Sturmian bounds for H₁₁¹⁰⁺ as a centred pentagonal antiprism

Nucleus 1 (charge 1) is at (0,0,0); nuclei 2–6 (charge 1) are at height z = 1.8, 1.275 from the z axis, at azimuths 0°, 72°, …, 288°; nuclei 7–11 (charge 1) are at height z = −1.8, 1.275 from the z axis, at azimuths 36°, 108°, …, 324°. They are held fixed. An electron in ℝ³, at distances r₁, …, r₁₁ from them, has H = −½Δ − 1/r₁ − … − 1/r₁₁ in atomic units. We enclose its ground energy E.

Bounds are rounded outwards (lower ones down, upper ones up), and the ratios Mv/v up for E's lower bound and down for its upper one. Gaps and percentages of −E come from the printed bounds.

The point group D₅d makes the sites within {2–11} equivalent. The table gives the distances Rᵢⱼ, the potential of the other charges Zⱼ, and ⟨H⟩ (rounded up) in each nucleus's own 1s orbital. Distances, overlaps and matrices are shown rounded, but used unrounded.
site | to 1 | to 2–11 | Σ Zⱼ/Rᵢⱼ | 1s energy
1 | – | 2.21 (×10) | 4.53 | −4.85
2 | 2.21 | 1.50 (×2), 2.43 (×2), 3.69 (×2), 4.15 (×2), 4.41 | 3.86 | −4.15
Site 1 gives E ≤ −4.85, and merging all 11 units of charge gives E ≥ −60.5.

In the inner product of −½Δ + k²/2, k/rᵢ = Σₙ Pᵢₙ/n, where Pᵢₙ projects on the n² Sturmians of shell n about site i (hydrogen orbitals, all with exponent k). So H ≥ −k²/2 exactly when K = Σ ZᵢPᵢₙ/n is at most k (Birman–Schwinger). Past shell N, replacing 1/n by 1/(N+1) raises K and gives a lower bound on E, while replacing it by 0 gives an upper bound. As Σₙ Pᵢₙ = 1, either leaves a finite matrix.

For N = 1, K ≤ 5.5 + ½Σ ZᵢPᵢ₁, and that sum's nonzero eigenvalues are those of Mᵢⱼ = S(Rᵢⱼ)Zⱼ, with the overlap S(R) = (1+kR)e^(−kR). For a positive v, the top one lies between the least and greatest (Mv)ᵢ/vᵢ (Collatz–Wielandt). At k = 6.1, S(1.50) = 0.0011 and the rest are under 0.0005. With v = 1 the greatest ratio is 1.003. So K ≤ 5.5 + 1.003/2 ≤ 6.1, and E ≥ −18.605.
For the upper bound, K ≥ Σ ZᵢPᵢ₁. At k = 1.75, S(1.50) = 0.263, S(2.21) = 0.102, S(2.43) = 0.075, S(3.69) = 0.012, S(4.15) = 0.0058 and S(4.41) = 0.0039. Here are M, with its columns summed over equivalent sites, and a v:
M | 1 | 2–11 | v | Mv/v
1 | 1 | 1.024 | 1 | 2.023
2 | 0.102 | 1.715 | 1 | 1.817
So K reaches 1.817 ≥ 1.75, and E ≤ −1.53125.

More shells, with k tuned, give these bounds in interval arithmetic. Only functions invariant under D₅d are needed, as the ground state is positive.
N | functions | tail 11/(N+1) | lower | upper | gap/(−E) | time
1 | 2 | 11/2 | −18.1 | −1.6 | 321% | 30 ms
2 | 6 | 11/3 | −9.47 | −2.54 | 135% | 30 ms
3 | 14 | 11/4 | −6.57 | −3.40 | 62% | 30 ms
4 | 26 | 11/5 | −5.65 | −4.04 | 31% | 20 ms
6 | 68 | 11/7 | −5.20 | −4.93 | 5.3% | 40 ms
8 | 142 | 11/9 | −5.149 | −5.101 | 0.94% | 70 ms
12 | 420 | 11/13 | −5.1382 | −5.1287 | 0.19% | 0.4 s
16 | 930 | 11/17 | −5.1364 | −5.1326 | 0.074% | 1.7 s
20 | 1742 | 11/21 | −5.1357 | −5.1336 | 0.041% | 7.1 s
From N = 12 to 20 the gap falls like N^−3.0. The upper bound passes site 1's −4.85 by N = 6. An uncertified Ritz calculation in 473 Gaussians gives −5.1348.

A cut only misprices the weight beyond it. Here, uncertified, are the N = 20 trial state's weights ⟨Pᵢₙ⟩ in percent, the Gaussians' ⟨1/rᵢ⟩ = −∂E/∂Zᵢ, and the same derivative of the N = 2 lower bound.
site | n=1 | 2 | 3 | 4 | 5 | 6 | n>6 | ⟨1/rᵢ⟩ | at N=2
1 | 24.4 | 29.5 | 23.7 | 16.0 | 5.2 | 0.1 | 1.1 | 0.946 | 1.44
2 | 3.0 | 8.7 | 17.1 | 22.0 | 19.6 | 14.2 | 15.4 | 0.486 | 1.70
So ⟨−½Δ⟩ ≈ −5.135 + 0.946 + 10×0.486 ≈ 0.67. Cutting only some sites from 12 shells to 2 drops the lower bound from −5.139 to −9.390 for {2–11} (83% of −E) and −5.190 for {1} (0.99%).

Multiplying every length by t, at N = 12, with the nuclear repulsion U ≥ 21.58/t:
t | E | gap/(−E) | E + U at least
0.25 | [−15.8695, −15.8650] | 0.028% | 70.4
0.5 | [−9.2389, −9.2332] | 0.062% | 33.9
0.75 | [−6.5815, −6.5741] | 0.11% | 22.1
1 | [−5.1382, −5.1287] | 0.19% | 16.4
1.25 | [−4.231, −4.218] | 0.31% | 13.0
1.5 | [−3.607, −3.590] | 0.47% | 10.7
2 | [−2.815, −2.787] | 1.0% | 7.97
E rises with t (Lieb–Simon), so each row's lower bound holds out to the next, starting from −60.5 at t = 0. That keeps E + U above hydrogen's −0.5 for all t ≤ 2.